Bounds without integrals for a quartic-plus-sextic potential on the line

(a) A particle on the line has H = −d²/dx² + V with V = 4x⁶ − x⁴ (ħ²/2m = 1). E₀ is its lowest energy. Enclose E₀ between the extremes of local energies.
(b) E₀ is its lowest energy among odd states. The rest is as in (a).

Bounds are rounded outwards (lower ones down, upper ones up). Gaps and percentages come from the rounded numbers as printed.

(a) The ground state has no node, so work among even states. By symmetry all formulas are written for x > 0.

The positive function φ = exp(−∫W dx) has the local energy U = Hφ/φ = V + W′ − W², and W(0) = 0 keeps it free of a kink. Barta's inequality gives E₀ ≥ inf U. If φ has finite energy, its energy is an average of U, so E₀ ≤ sup U too.

With W = bx³ + ax, U = (4 − b²)x⁶ − (2ab + 1)x⁴ + (3b − a²)x² + a, and inf U is largest near a = 1.37 and b = 1.09. For W = 17x³/16 + 11x/8,
  W′ = 51x²/16 + 11/8 and W² = 289x⁶/256 + 187x⁴/64 + 121x²/64
  U = 735x⁶/256 − 251x⁴/64 + 83x²/64 + 11/8
  U − 53/40 = 735x⁶/256 − 251x⁴/64 + 83x²/64 + 1/20 = (x² − 7/10)²(735x²/256 + 25/256) + 137x²/5120 + 11/5120 ≥ 0
so E₀ ≥ 53/40 = 1.325.

The same form can make sup U small instead. For W = 2x³ + 3x/2,
  W′ = 6x² + 3/2 and W² = 4x⁶ + 6x⁴ + 9x²/4
  U = −7x⁴ + 15x²/4 + 3/2
  897/448 − U = 7x⁴ − 15x²/4 + 225/448 = 7(x² − 15/56)² ≥ 0
so E₀ ≤ 897/448 < 2.003. Here φ = e^(−x⁴/2 − 3x²/4) decays.

With W = kx³ + bx² + ax, U = (4 − k²)x⁶ − 2bkx⁵ − (2ak + b² + 1)x⁴ − 2abx³ + (3k − a²)x² + 2bx + a, and inf U is largest near a = 1.58, b = −0.612 and k = 1.63. For W = 8x³/5 − 16x²/25 + 8x/5,
  W′ = 24x²/5 − 32x/25 + 8/5 and W² = 64x⁶/25 − 256x⁵/125 + 3456x⁴/625 − 256x³/125 + 64x²/25
  U = 36x⁶/25 + 256x⁵/125 − 4081x⁴/625 + 256x³/125 + 56x²/25 − 32x/25 + 8/5
  U − 57/40 = (x − 5/6)²[(x − 3/10)²(36x²/25 + 664x/125 + 60418/23125) + (22801/69375)(x − 171/755)²] + 7x³/1875 + 16x²/3375 ≥ 0
so E₀ ≥ 57/40 = 1.425.

The same form can make sup U small instead. For W = 13x³/6 − 11x²/12 + 5x/3,
  W′ = 13x²/2 − 11x/6 + 5/3 and W² = 169x⁶/36 − 143x⁵/36 + 129x⁴/16 − 55x³/18 + 25x²/9
  U = −25x⁶/36 + 143x⁵/36 − 145x⁴/16 + 55x³/18 + 67x²/18 − 11x/6 + 5/3
  17/10 − U = (x − 2/3)²[(25/36)x²(x − 4527/2000)² + 606919x²/640000 + 87x/20 + 3/40] + 421x⁵/4320 + 145x⁴/2592 ≥ 0
so E₀ ≤ 17/10 = 1.7. Here φ = e^(−13x⁴/24 + 11x³/36 − 5x²/6) decays.

So 1.425 ≤ E₀ ≤ 1.700, a gap of 18% of the zero-point energy (1.50). Numerically (uncertified) E₀ ≈ 1.4899. On the same scale the lower bounds 1.325 and 1.425 miss it by 11% and 4.3%, and the upper bounds 2.003 and 1.700 by 34% and 14%.

(b) Writing ψ = xf(|x|) makes f a radial function in 3 dimensions, with ∇²f = f″ + 2f′/x and weight x². Below, x stands for |x|.

The positive function φ = exp(−∫W dx) has the local energy U = Hφ/φ = V + div W − W², where div W = W′ + 2W/x.

With W = bx³ + ax, U = (4 − b²)x⁶ − (2ab + 1)x⁴ + (5b − a²)x² + 3a, and inf U is largest near a = 1.81 and b = 1.10. For W = 6x³/5 + 9x/5,
  div W = 6x² + 27/5 and W² = 36x⁶/25 + 108x⁴/25 + 81x²/25
  U = 64x⁶/25 − 133x⁴/25 + 69x²/25 + 27/5
  U − 269/50 = 64x⁶/25 − 133x⁴/25 + 69x²/25 + 1/50 = (64/25)x²(x² − 21/20)² + (7/125)(x² − 39/70)² + 229/87500 ≥ 0
so E₀ ≥ 269/50 = 5.38.

The same form can make sup U small instead. For W = 2x³ + 3x/2,
  div W = 10x² + 9/2 and W² = 4x⁶ + 6x⁴ + 9x²/4
  U = −7x⁴ + 31x²/4 + 9/2
  20/3 − U = 7x⁴ − 31x²/4 + 13/6 = 7(x² − 31/56)² + 29/1344 ≥ 0
so E₀ ≤ 20/3 < 6.67. Here φ = e^(−x⁴/2 − 3x²/4) decays.

With W = kx³ + bx² + ax, U = (4 − k²)x⁶ − 2bkx⁵ − (2ak + b² + 1)x⁴ − 2abx³ + (5k − a²)x² + 4bx + 3a, and inf U is largest near a = 2.24, b = −1.20 and k = 1.99. For W = 49x³/25 − 59x²/50 + 56x/25,
  div W = 49x²/5 − 118x/25 + 168/25 and W² = 2401x⁶/625 − 2891x⁵/625 + 25433x⁴/2500 − 3304x³/625 + 3136x²/625
  U = 99x⁶/625 + 2891x⁵/625 − 27933x⁴/2500 + 3304x³/625 + 2989x²/625 − 118x/25 + 168/25
  U − 283/50 = (x − 1)²[(x − 1/2)²(99x²/625 + 3181x/625 + 3931/2500) + 2(x − 23/40)² + 113/20000] + 7x⁵/625 + 21x⁴/2500 ≥ 0
so E₀ ≥ 283/50 = 5.66.

The same form can make sup U small instead. For W = 17x³/8 − 15x²/16 + 2x,
  div W = 85x²/8 − 15x/4 + 6 and W² = 289x⁶/64 − 255x⁵/64 + 2401x⁴/256 − 15x³/4 + 4x²
  U = −33x⁶/64 + 255x⁵/64 − 2657x⁴/256 + 15x³/4 + 53x²/8 − 15x/4 + 6
  61/10 − U = (x − 4/5)²[(33/64)x²(x − 337/110)² + 679x²/4400 + 25x/4 + 5/32] + 49x³/4000 + 453x²/20000 ≥ 0
so E₀ ≤ 61/10 = 6.1. Here φ = e^(−17x⁴/32 + 5x³/16 − x²) decays.

So 5.66 ≤ E₀ ≤ 6.10, a gap of 7.7% of the height above the bottom of the well (5.74). Numerically (uncertified) E₀ ≈ 5.728. On the same scale the lower bounds 5.38 and 5.66 miss it by 6.1% and 1.2%, and the upper bounds 6.67 and 6.10 by 16% and 6.5%.